Thermal correlation of the spin-½ transverse-field Ising ferromagnet on the CdSO₄ net at T = 8

The infinite CdSO₄ net has sites A and B in each cell (x,y,z). The bonds are A–A(0,1,0), A–B, A–B(0,0,−1), B–B(1,0,0) and their translates, where a bare letter means cell 0. Each site has Pauli matrices X, Y, Z, and H is the sum of −XᵢXⱼ over bonds and −4 Zᵢ over sites. Bound ⟨X₁X₂⟩, where spin 1 is on A and spin 2 is on A(0,1,0), in any equilibrium state at temperature T = 8 that has all of H's symmetries.

Bounds are rounded outwards (lower ones down, upper ones up), unless marked "about". Gaps come from the printed numbers.

In equilibrium no local operator a can lower the free energy, which gives the energy–entropy balance ⟨a†[H,a]⟩/T ≥ ⟨a†a⟩ ln(⟨a†a⟩/⟨aa†⟩). The right side is convex, and so at least its tangent (1 + t)⟨a†a⟩ − c⟨aa†⟩ whenever c ≥ eᵗ.

Number the nearby sites 3 = A(0,−1,0), 4 = B, 5 = B(0,0,−1), 6 = A(0,2,0), 7 = B(0,1,0), 8 = B(0,1,−1). Then [H, X₁] = −8iY₁ and [H, Z₁] = 2iY₁X₂ + 2iY₁X₃ + 2iY₁X₄ + 2iY₁X₅, and so on. Symmetry, with complex conjugation, reduces the averages needed below to m₁ = ⟨X₁X₂⟩, m₂ = ⟨Y₁Y₂⟩, m₃ = ⟨X₁X₄⟩, m₄ = ⟨Z₁X₂X₃⟩, m₅ = ⟨Z₁X₂X₄⟩, m₆ = ⟨Z₁⟩, m₇ = ⟨Z₁Z₂⟩, m₈ = ⟨X₂X₃⟩ and m₉ = ⟨X₂X₄⟩. Each inequality is scaled to whole numbers.

For a lower bound:
a = Z₂ − X₁X₂ − Y₁Y₂ + Z₁ has ⟨a†a⟩ = 4, ⟨aa†⟩ = 4 and ⟨a†[H,a]⟩ = 12m₁ − 4m₂ + 16m₃ + 8m₄ + 16m₅, and with t = 0, c = 1 gives 3m₁ − m₂ + 4m₃ + 2m₄ + 4m₅ ≥ 0.
a = Z₂ − X₁X₂ − iX₁Y₂ + Z₁ has ⟨a†a⟩ = 4 − 2m₁ + 2m₂ − 2m₆ + 2m₇, ⟨aa†⟩ = 4 + 2m₁ − 2m₂ + 2m₆ + 2m₇ and ⟨a†[H,a]⟩ = −20 + 28m₁ − 20m₂ + 12m₃ + 4m₄ + 8m₅ + 36m₆ − 20m₇ − 4m₈ − 8m₉, and with t = −1/8, c = 23/26 gives −128 + 365m₁ − 313m₂ + 78m₃ + 26m₄ + 52m₅ + 417m₆ − 129m₇ − 26m₈ − 52m₉ ≥ 0.
a = Z₂ − iX₁Y₂ + iY₁X₂ − Z₁ has ⟨a†a⟩ = 4 − 4m₁ − 4m₂ − 4m₇, ⟨aa†⟩ = 4 + 4m₁ + 4m₂ − 4m₇ and ⟨a†[H,a]⟩ = −8 + 16m₁ + 8m₂ + 16m₃ + 8m₇ − 8m₈ − 16m₉, and with t = 1/4, c = 9/7 gives −6 + 85m₁ + 78m₂ + 14m₃ + 6m₇ − 7m₈ − 14m₉ ≥ 0.
The positive operator (1 + X₂X₄)(1 − X₁X₄) gives 1 − m₁ − m₃ + m₉ ≥ 0.
Stationarity, ⟨[H, X₁Y₂]⟩ = 0, gives 4m₁ − 4m₂ − m₄ − 2m₅ − m₆ = 0.
Added with weights 172, 1, 25, 389, 366, these make 111 + 4081m₁ + m₂ + 727m₃ + 4m₄ + 8m₅ + 51m₆ + 21m₇ − 201m₈ − 13m₉ ≥ 0. As no m exceeds 1 in size, m₁ ≥ −1137/4081, about −0.279.

For an upper bound:
a = Z₂ + X₁X₂ + iX₁Y₂ + Z₁ has ⟨a†a⟩ = 4 + 2m₁ − 2m₂ − 2m₆ + 2m₇, ⟨aa†⟩ = 4 − 2m₁ + 2m₂ + 2m₆ + 2m₇ and ⟨a†[H,a]⟩ = −12 − 4m₁ + 12m₂ + 12m₃ − 4m₄ − 8m₅ + 28m₆ − 12m₇ + 4m₈ + 8m₉, and with t = 1/4, c = 9/7 gives −19 − 78m₁ + 92m₂ + 21m₃ − 7m₄ − 14m₅ + 120m₆ − 20m₇ + 7m₈ + 14m₉ ≥ 0.
a = Z₂ + iX₁Y₂ − iY₁X₂ − Z₁ has ⟨a†a⟩ = 4 + 4m₁ + 4m₂ − 4m₇, ⟨aa†⟩ = 4 − 4m₁ − 4m₂ − 4m₇ and ⟨a†[H,a]⟩ = 8 + 16m₁ + 8m₂ + 16m₃ − 8m₇ + 8m₈ + 16m₉, and with t = 1, c = 11/4 gives 4 − 17m₁ − 18m₂ + 2m₃ − 4m₇ + m₈ + 2m₉ ≥ 0.
a = −iY₂ − X₁Z₂ − iY₁ − Z₁X₂ has ⟨a†a⟩ = 4 + 4m₁ + 4m₂ − 4m₇, ⟨aa†⟩ = 4 − 4m₁ + 4m₂ + 4m₇ and ⟨a†[H,a]⟩ = 8 + 16m₁ + 8m₂ + 16m₃ − 8m₇ + 8m₈ + 16m₉, and with t = 1, c = 11/4 gives 4 − 17m₁ + 4m₂ + 2m₃ + 18m₇ + m₈ + 2m₉ ≥ 0.
a = X₂ − iY₂ − X₁Z₂ has ⟨a†a⟩ = 3 + 2m₁ + 2m₆, ⟨aa†⟩ = 3 − 2m₁ − 2m₆ and ⟨a†[H,a]⟩ = 20 + 16m₁ + 8m₂ + 8m₃ + 2m₄ + 4m₅ + 26m₆ + 4m₈ + 8m₉, and with t = 3/2, c = 9/2 gives 34 − 48m₁ + 4m₂ + 4m₃ + m₄ + 2m₅ − 43m₆ + 2m₈ + 4m₉ ≥ 0.
Stationarity, ⟨[H, X₁Y₂]⟩ = 0, gives −4m₁ + 4m₂ + m₄ + 2m₅ + m₆ = 0.
Added with weights 6, 43, 16, 17, 24, these make 700 − 2383m₁ + 6m₂ + 312m₃ − m₄ − 2m₅ + 13m₆ − 4m₇ + 135m₈ + 270m₉ ≥ 0. As no m exceeds 1 in size, m₁ ≤ 1443/2383, about 0.606.

Imposing this for every a on k connected sites, at 12 equally spaced t up to ±1.1, with stationarity and positive density matrices on k + 1 sites, is a semidefinite program. Gaps are relative to the last interval's midpoint, 0.126.
k | shapes of k sites | unknown averages | m₁ ≥ | m₁ ≤ | gap | time
1 | 1 | 7 | −0.888 | 0.964 | 1470% | 0.1 s
2 | 2 | 33 | 0.025 | 0.246 | 175% | 0.3 s
3 | 3 | 274 | 0.068 | 0.184 | 92% | 4 s

At k = 3, the range is [−0.737, 0.737] without the balance inequalities, [0.064, 0.349] with only the negative t, [0.058, 0.187] with only the positive t, and [0.066, 0.198] with four t up to ±0.9. Leaving out stationarity gives [0.038, 0.221]. At other temperatures, with the t spaced to suit, it is [0.027, 0.035] at T = 32, [0.047, 0.078] at T = 16, [0.075, 0.332] at T = 4 and [0.070, 0.374] at T = 2.